Classical Heisenberg spins on the stuffed kagome lattice, with J₁, J₁′, J₂, J₂′ and J₃′

The infinite stuffed kagome lattice consists of the integer points (x, y), of type A where x and y are both even and B elsewhere, with metric R² = x² + xy + y². Each site has a classical unit vector S in three dimensions, and H = Σ J Sᵢ·Sⱼ, counting each pair once, with couplings labelled by symmetry class.

class | R² | example | pairs per site
1 | 1 | (0,0) to (1,0), A–B | 3/2
1′ | 1 | (1,0) to (0,1), B–B | 3/2
2 | 3 | (0,0) to (1,1), A–B | 3/2
2′ | 3 | (−1,0) to (0,1), B–B | 3/2
3′ | 4 | (0,0) to (2,0), A–A | 3/4

Bound the ground-state energy per site, E₀, for (J₁, J₁′, J₂, J₂′, J₃′) = (6, 2, 1, 4, 3), (8, 8, −2, −1, 2), (4, 4, 1, −1, −2) and (−6, −7, 4, 3, 4).

Decimal bounds are rounded outwards (lower ones down, upper ones up). Gaps come from the printed bounds.

The Luttinger–Tisza method relaxes |S| = 1 on every site to ⟨|S|²⟩ = 1 on average. The energy is then a quadratic form in Fourier modes, so E₀ ≥ min λ(k), where λ is the lowest eigenvalue of Λ = ½ Σ J e^(ik·r), summed over the separations r from one sublattice to another. Here k·r = ux + vy, and the sublattices are those of (0,0), (0,1), (1,0) and (1,1). The nonzero upper entries are
Λ₁₁ = J₃′(cos 2u + cos(2u−2v) + cos 2v)
Λ₁₂ = J₁ cos v + J₂ cos(2u−v)
Λ₁₃ = J₁ cos u + J₂ cos(u−2v)
Λ₁₄ = J₁ cos(u−v) + J₂ cos(u+v)
Λ₂₃ = J₁′ cos(u−v) + J₂′ cos(u+v)
Λ₂₄ = J₁′ cos u + J₂′ cos(u−2v)
Λ₃₄ = J₁′ cos v + J₂′ cos(2u−v)

Symmetric points of the zone, with some exact eigenvalues, are:
k₁ = (0°, 0°): −J₁′ − J₂′ (×2), and two more
k₂ = (90°, 0°): J₁′ − J₂′, J₂′ − J₁′, and two more
k₃ = (−60°, 60°): (J₁′ − 2J₂′)/2 (×2), and two more

For (6, 2, 1, 4, 3), in terms of each class's mean C = ⟨Sᵢ·Sⱼ⟩, the energy per site is E = 9C₁ + 3C₁′ + (3/2)C₂ + 6C₂′ + (9/4)C₃′ ≥ −87/4. A squared sum of the spins a, b, c, … of a cluster is never negative, and averaging it over the cluster's symmetry images constrains these means. Brackets give the classes of its pairs. Elaborate squares can do better than simple ones, but are listed only where they match the best bound from λ.
On the centred triangle a (1,−1), b (−1,0), c (0,0), d (0,1) [ac, bc, cd in class 1; ab, ad, bd in 2′], ⟨|a + b + c + d|²⟩ = 4 + 6C₁ + 6C₂′, so L₁ = 2 + 3C₁ + 3C₂′ ≥ 0.
On the 6-site cluster a (0,0), b (1,0), c (2,0), d (0,1), e (1,1), f (0,2) [ab, ad, bc, ce, df, ef in 1; bd, be, de in 1′; ae, bf, cd in 2; ac, af, cf in 3′], ⟨|a + b + c + d + e + f|²⟩ = 6 + 12C₁ + 6C₁′ + 6C₂ + 6C₃′, so L₂ = 1 + 2C₁ + C₁′ + C₂ + C₃′ ≥ 0.
On (1,0), (0,1), (1,1) [all pairs in class 1′], ⟨|a + b + c|²⟩ = 3 + 6C₁′, so L₃ = 1 + 2C₁′ ≥ 0.
On (0,0), (2,0), (0,2) [all pairs in class 3′], ⟨|a + b + c|²⟩ = 3 + 6C₃′, so L₄ = 1 + 2C₃′ ≥ 0. So E + 53/8 = 2L₁ + (3/2)L₂ + (3/4)L₃ + (3/8)L₄ ≥ 0.
In floating point, λ = −6, −6.7202, −5.5399 at the symmetric points. The least found is −6.7202, at k₂. That is weaker than the bound so far. The eigenvector at (90°, 0°) would need |S|² = (2.57, 1.43, 0, 0) on the sublattices.
Lyons and Kaplan fix ⟨|S|²⟩ on each type of site, so a shift of Λ’s diagonal that sums to zero costs unit spins nothing. Adding 7/8 on A and −7/24 on B lifts the least λ to −6.2917, at k₁ and k₂. A grid of N steps along each reciprocal period misses at most B(2π/N)²/8, where B sums bounds on Λ's second derivatives in those phases. With B = 21, the grid N = 8192 (refined only where needed, in interval arithmetic) has the least λ = −6.29167, and so proves E₀ ≥ −6.2917, in 0.2 s.
Coplanar spins at azimuth k·r + φ on the site at r (one φ for each sublattice), with k = (−39.6°, 39.6°), φ = (0°, −121.2°, 121.2°, 180°), all at polar angle 90° (as whenever none is given), have C = (−0.328558, 0.237160, −0.166959, −0.320806, −0.185005) and E ≤ −4.8370. Noncoplanar spins with k = (−4.1°, 88°), φ = (0°, 0°, 180°, 180°) and polar angles (90°, 178.2°, 90°, 1.8°) have C = (−0.33173, −0.33258, 0.33109, −0.33492, −0.33503) and E ≤ −6.2500. Noncoplanar spins, optimized in the 8-site cell with periods (2,0), (−2,4) (directions not listed), have C = (−0.27780, −0.38424, 0.27780, −0.38424, −1/3) and E ≤ −6.2916. So −6.2917 ≤ E₀ ≤ −6.2916. Relative to the size of the upper bound, the gaps were 246% (bonds), 5.3% (squares) and 0.0016% (Lyons–Kaplan, all from the grid and rounding).

For (8, 8, −2, −1, 2), E = 12C₁ + 12C₁′ − 3C₂ − (3/2)C₂′ + (3/2)C₃′ ≥ −30.
On (0,0), (1,0), (0,1) [ab, ac in 1; bc in 1′], L₅ = ⟨|a + b + c|²⟩ = 3 + 4C₁ + 2C₁′ ≥ 0. So E + 69/4 = 3L₃ + (3/4)L₄ + 3L₅ + 3(1 − C₂) + (3/2)(1 − C₂′) ≥ 0.
Here λ = −7, −11.0499, −17.4659 at the symmetric points. The least found is −17.4659, at k₃. That is weaker than the bound so far. The eigenvector at (60°, −60°) would need |S|² = (1.36, 0.88, 0.88, 0.88) on the sublattices.
Adding 15/4 on A and −5/4 on B lifts the least λ to −69/4, at k₃.
Coplanar spins with k = (60°, −60°), φ = (0°, 180°, 180°, 0°) have C = (−1/2, −1/2, 1, 1, −1/2) and E = −69/4. So E₀ = −69/4. The gaps were 74% (bonds) and 0 (squares).

For (4, 4, 1, −1, −2), E = 6C₁ + 6C₁′ + (3/2)C₂ − (3/2)C₂′ − (3/2)C₃′ ≥ −33/2.
On the rhombus a (0,0), b (1,0), c (0,1), d (1,1) [ab, ac in 1; bc, bd, cd in 1′; ad in 2], L₆ = ⟨|2a + b + c + d|²⟩ = 7 + 8C₁ + 6C₁′ + 4C₂ ≥ 0.
On a (0,0), b (1,0), c (2,0), d (0,1) [ab, ad, bc in 1; bd in 1′; cd in 2; ac in 3′], L₇ = ⟨|2a + b − c + d|²⟩ = 7 + 6C₁ + 2C₁′ − 2C₂ − 4C₃′ ≥ 0.
On the sites of L₆, ⟨|a + b + c + d|²⟩ = 4 + 4C₁ + 6C₁′ + 2C₂, so L₈ = 2 + 2C₁ + 3C₁′ + C₂ ≥ 0. So E + 159/20 = (3/20)L₆ + (3/10)L₇ + (3/2)L₈ + (3/2)(1 − C₂′) + (3/10)(1 − C₃′) ≥ 0.
Here λ = −10.5357, −5, −6.3218 at the symmetric points. The least found is −10.5357, at k₁. That is weaker than the bound so far. The eigenvector at (0°, 0°) would need |S|² = (3.139, 0.287, 0.287, 0.287) on the sublattices.
Adding 447/100 on A and −149/100 on B lifts the least λ to −7.6879, at k₃. With B = 15, the grid N = 8192 has the least λ = −7.6879, and so proves E₀ ≥ −7.6880.
Coplanar spins with k = (0°, 0°), φ = (0°, 180°, −109.5°, 109.5°) have C = (−0.55587, −0.03651, −0.55587, −0.03651, 1) and E ≤ −5.8333. Noncoplanar spins with k = (60°, −60°), φ = (180°, 0°, 0°, 180°) and polar angles (169.6°, 66.2°, 66.2°, 66.2°) have C = (−0.47950, −0.25573, −0.23175, 1, 0.95112) and E ≤ −7.6856. So −7.6880 ≤ E₀ ≤ −7.6856. The gaps were 115% (bonds), 3.4% (squares) and 0.031% (Lyons–Kaplan).

For (−6, −7, 4, 3, 4), E = −9C₁ − (21/2)C₁′ + 6C₂ + (9/2)C₂′ + 3C₃′ ≥ −33.
On the centred triangle a (2,−1), b (0,0), c (1,0), d (1,1) [bc in 1; ac, cd in 1′; ab, bd in 2; ad in 2′], L₉ = ⟨|a + b − 2c + d|²⟩ = 7 − 4C₁ − 8C₁′ + 4C₂ + 2C₂′ ≥ 0.
On a (0,0), b (1,0), c (2,0), d (0,1), e (0,2) [ab, ad, bc, de in 1; bd in 1′; be, cd in 2; ac, ae, ce in 3′], ⟨|2a − b + c − d + e|²⟩ = 8 − 12C₁ + 2C₁′ − 4C₂ + 10C₃′, so L₁₀ = 4 − 6C₁ + C₁′ − 2C₂ + 5C₃′ ≥ 0.
On the sites of L₁, ⟨|a + b − c + d|²⟩ = 4 − 6C₁ + 6C₂′, so L₁₁ = 2 − 3C₁ + 3C₂′ ≥ 0.
On the sites of L₉, ⟨|a + b − c + d|²⟩ = 4 − 2C₁ − 4C₁′ + 4C₂ + 2C₂′, so L₁₂ = 2 − C₁ − 2C₁′ + 2C₂ + C₂′ ≥ 0.
On a (0,0), b (1,0), c (2,0), d (0,2) [ab, bc in 1; bd in 2; ac, ad, cd in 3′], ⟨|a − b + c + d|²⟩ = 4 − 4C₁ − 2C₂ + 6C₃′, so L₁₃ = 2 − 2C₁ − C₂ + 3C₃′ ≥ 0. So E + 455/36 = (11/12)L₉ + (1/4)L₁₀ + (23/72)L₁₁ + (41/24)L₁₂ + (7/12)L₁₃ ≥ 0.
Here λ = −8.5830, −12.1980, −11.9029 at the symmetric points. The least found is −12.1980, at k₂. With B = 34, the grids N = 8, 64, 8192 each have the least λ = −12.19804, and so prove E₀ ≥ −14.9, −12.240, −12.1981, in 0.3 s. The eigenvector at (90°, 0°) would need |S|² = (2.39, 1.61, 0, 0) on the sublattices.
Adding 33/19 on A and −11/19 on B lifts the least λ to −11.8209, at k = (74.1°, 0°). With B = 34, the grid N = 8192 has the least λ = −11.8209, and so proves E₀ ≥ −11.8210, in 0.3 s.
Coplanar spins with k = (74.2°, 0°), φ = (0°, 0°, 0°, 0°) have C = (0.51485, 0.51485, −0.10239, −0.10239, −0.23448) and E ≤ −11.8181. So −11.8210 ≤ E₀ ≤ −11.8181. The gaps were 179% (bonds), 6.9% (squares), 3.2% (Luttinger–Tisza) and 0.025% (Lyons–Kaplan).